Cluster expansion of a lattice gas on the breathing kagome lattice: how to share the energy among clusters

The infinite breathing kagome lattice has sites (0,0), (2,0), (0,2), repeated with periods (5,0) and (0,5), with metric R² = x² + xy + y². Each site has an occupation n = 0 or 1, and H = Σ V nᵢnⱼ + Σ W nᵢnⱼnₖ − Σ μ nᵢ, counting each pair once, with couplings labelled by symmetry class. W₁ acts on every image of the equilateral triangle (0,0), (2,0), (0,2) (1/3 per site). W₂ acts on every image of the equilateral triangle (0,−3), (−3,0), (0,0) (1/3 per site).

class | R² | example | pairs per site
1 | 4 | (0,0) to (2,0) | 1
2 | 9 | (−3,0) to (0,0) | 1
4 | 25 | (0,0) to (5,0) | 2

Bound the ground-state energy per site, E₀, for (V₁, V₂, V₄, W₁, W₂, μ) = (6, −2, −1, 2, −1, 2), (5, 5, 1, −2, −3, 6) and (6, 2, 1, 1, 1, 12).

With spatial averages θ = ⟨n⟩, P = ⟨nᵢnⱼ⟩ and T = ⟨nᵢnⱼnₖ⟩, the energy per site is E = V₁P₁ + V₂P₂ + 2V₄P₄ + (1/3)W₁T₁ + (1/3)W₂T₂ − μθ. If a cluster's energy ε averages to E over its symmetry images, then E₀ ≥ min ε. Equal shares divide each coefficient by the number of such terms in the cluster. Optimized shares, from a linear program, move weight between terms that are congruent under the lattice's symmetries. Consistent marginals also allow differences of congruent products that are not in H, which average to zero too. Every bound is checked exactly on all states. The clusters need not be nested, and a site's letter also stands for its value.

sites | cluster | terms in θ, P₁, P₂, P₄, T₁, T₂ | states up to symmetry
5 | a (0,−3), b (−3,0), c (0,0), d (2,0), e (0,2) | 5, 3, 3, 2, 1, 1 | 20
7 | a (0,−3), b (5,−3), c (−3,0), d (0,0), e (2,0), f (5,0), g (0,2) | 7, 3, 6, 4, 1, 2 | 72
9 | a (0,−3), b (5,−3), c (−3,0), d (0,0), e (2,0), f (5,0), g (0,2), k (−3,5), l (0,5) | 9, 3, 9, 6, 1, 3 | 104
12 | a (5,−3), b (0,0), c (2,0), d (5,0), e (7,0), f (0,2), g (5,2), k (−3,5), l (0,5), m (2,5), o (5,5), p (0,7) | 12, 9, 9, 12, 3, 3 | 752

The 5-site cluster can be checked by hand. The table below lists its states up to symmetry, with their sums of the terms in θ, P₁, P₂, P₄, T₁, T₂, and their energies.
For (6, −2, −1, 2, −1, 2), equal shares for (θ, P₁, P₂, P₄, T₁, T₂) are (−2/5, 2, −2/3, −1, 2/3, −1/3), which gives ε₁ ≥ −53/15. Adding −(52/45)(d + e) − (22/45)c + (7/5)(a + b) − (4/9)de + (2/9)(cd + ce) − (1/3)(ac + bc) + (2/3)ab, which averages to 0, gives ε₁′ ≥ −14/9.
For (5, 5, 1, −2, −3, 6), equal shares are (−6/5, 5/3, 5/3, 1, −2/3, −1), which gives ε₂ ≥ −12/5. Adding (2/5)(d + e) − (4/5)c, which averages to 0, gives ε₂′ ≥ −2.
For (6, 2, 1, 1, 1, 12), equal shares are (−12/5, 2, 2/3, 1, 1/3, 1/3), which gives ε₃ ≥ −83/15. Adding −(3/5)(d + e) − (4/15)c + (11/15)(a + b), which averages to 0, gives ε₃′ ≥ −14/3.

abcde | sums of its terms | 15ε₁ | 9ε₁′ | 15ε₂ | 15ε₂′ | 15ε₃ | 3ε₃′
00000 | 0, 0, 0, 0, 0, 0 | 0 | 0 | 0 | 0 | 0 | 0
00001 | 1, 0, 0, 0, 0, 0 | −6 | −14 | −18 | −12 | −36 | −9
00011 | 2, 1, 0, 0, 0, 0 | 18 | −14 | −11 | 1 | −42 | −12
00100 | 1, 0, 0, 0, 0, 0 | −6 | −8 | −18 | −30 | −36 | −8
00101 | 2, 1, 0, 0, 0, 0 | 18 | −2 | −11 | −17 | −42 | −11
00111 | 3, 3, 0, 0, 1, 0 | 82 | 24 | 11 | 11 | −13 | −7
01000 | 1, 0, 0, 0, 0, 0 | −6 | 9 | −18 | −18 | −36 | −5
01001 | 2, 0, 0, 0, 0, 0 | −12 | −5 | −36 | −30 | −72 | −14
01010 | 2, 0, 0, 1, 0, 0 | −27 | −14 | −21 | −15 | −57 | −11
01011 | 3, 1, 0, 1, 0, 0 | −3 | −14 | −14 | −2 | −63 | −14
01100 | 2, 0, 1, 0, 0, 0 | −22 | −8 | −11 | −23 | −62 | −11
01101 | 3, 1, 1, 0, 0, 0 | 2 | −2 | −4 | −10 | −68 | −14
01110 | 3, 1, 1, 1, 0, 0 | −13 | −11 | 11 | 5 | −53 | −11
01111 | 4, 3, 1, 1, 1, 0 | 51 | 15 | 33 | 33 | −24 | −7
11000 | 2, 0, 1, 0, 0, 0 | −22 | 18 | −11 | −11 | −62 | −8
11001 | 3, 0, 1, 1, 0, 0 | −43 | −5 | −14 | −8 | −83 | −14
11011 | 4, 1, 1, 2, 0, 0 | −34 | −14 | 8 | 20 | −74 | −14
11100 | 3, 0, 3, 0, 0, 1 | −53 | −11 | 6 | −6 | −73 | −11
11101 | 4, 1, 3, 1, 0, 1 | −44 | −14 | 28 | 22 | −64 | −11
11111 | 5, 3, 3, 2, 1, 1 | 5 | 3 | 65 | 65 | −20 | −4

For (6, −2, −1, 2, −1, 2), take vacancies only where x − y ≡ 0 mod 3 (9-site cell). Its moments (θ, P₁, P₂, P₄, T₁, T₂) are (2/3, 1/3, 2/3, 1/3, 0, 2/3), so E₀ ≤ −14/9. The table gives a lowest state of each cluster under equal shares, and its lower bounds. Gaps, in brackets, are relative to the ordering energy (a uniformly random configuration’s energy minus this one’s), −11/24 + 14/9 = 79/72. Consistent marginals gain nothing over optimized shares on these clusters.

sites | lowest state | equal | optimized
5 | 11100 | −53/15 (180%) | −14/9
7 | 1110110 | −24/7 (171%) | −14/9
9 | 111001111 | −31/9 (172%) | −14/9
12 | 101101111110 | −17/6 (116%) | −14/9

So E₀ = −14/9. On 5 sites equal shares pick 11100, which, averaged over the cluster's symmetries, gives ⟨a⟩ = 1 but ⟨d⟩ = 0, although these are congruent.

For (5, 5, 1, −2, −3, 6), take particles only where x − y ≡ 0, 7, 8 mod 15 (9-site cell). Its moments are (1/3, 0, 0, 0, 0, 0), so E₀ ≤ −2. Gaps, in brackets, are relative to the ordering energy, −5/24 + 2 = 43/24. Consistent marginals gain nothing over optimized shares on these clusters.

sites | lowest state | equal | optimized
5 | 01001 | −12/5 (22%) | −2
7 | 0010011 | −18/7 (32%) | −2
9 | 111001011 | −7/3 (19%) | −2
12 | 110010010011 | −3 (56%) | −2

So E₀ = −2. On 5 sites equal shares pick 01001, which gives ⟨c⟩ = 0 but ⟨d⟩ = 1/2.

For (6, 2, 1, 1, 1, 12), take vacancies only where x − y ≡ 0, 7, 8 mod 15 (9-site cell). Its moments are (2/3, 1/3, 1/3, 1/3, 0, 0), so E₀ ≤ −14/3. Gaps, in brackets, are relative to the ordering energy, −41/12 + 14/3 = 5/4. Consistent marginals gain nothing over optimized shares on these clusters.

sites | lowest state | equal | optimized
5 | 11001 | −83/15 (69%) | −14/3
7 | 1110011 | −145/21 (179%) | −14/3
9 | 111001111 | −67/9 (222%) | −14/3
12 | 110010010011 | −6 (107%) | −14/3

So E₀ = −14/3.

The linear programs for the two largest clusters took 0.06 s on 9 sites and 0.3 s on 12 sites.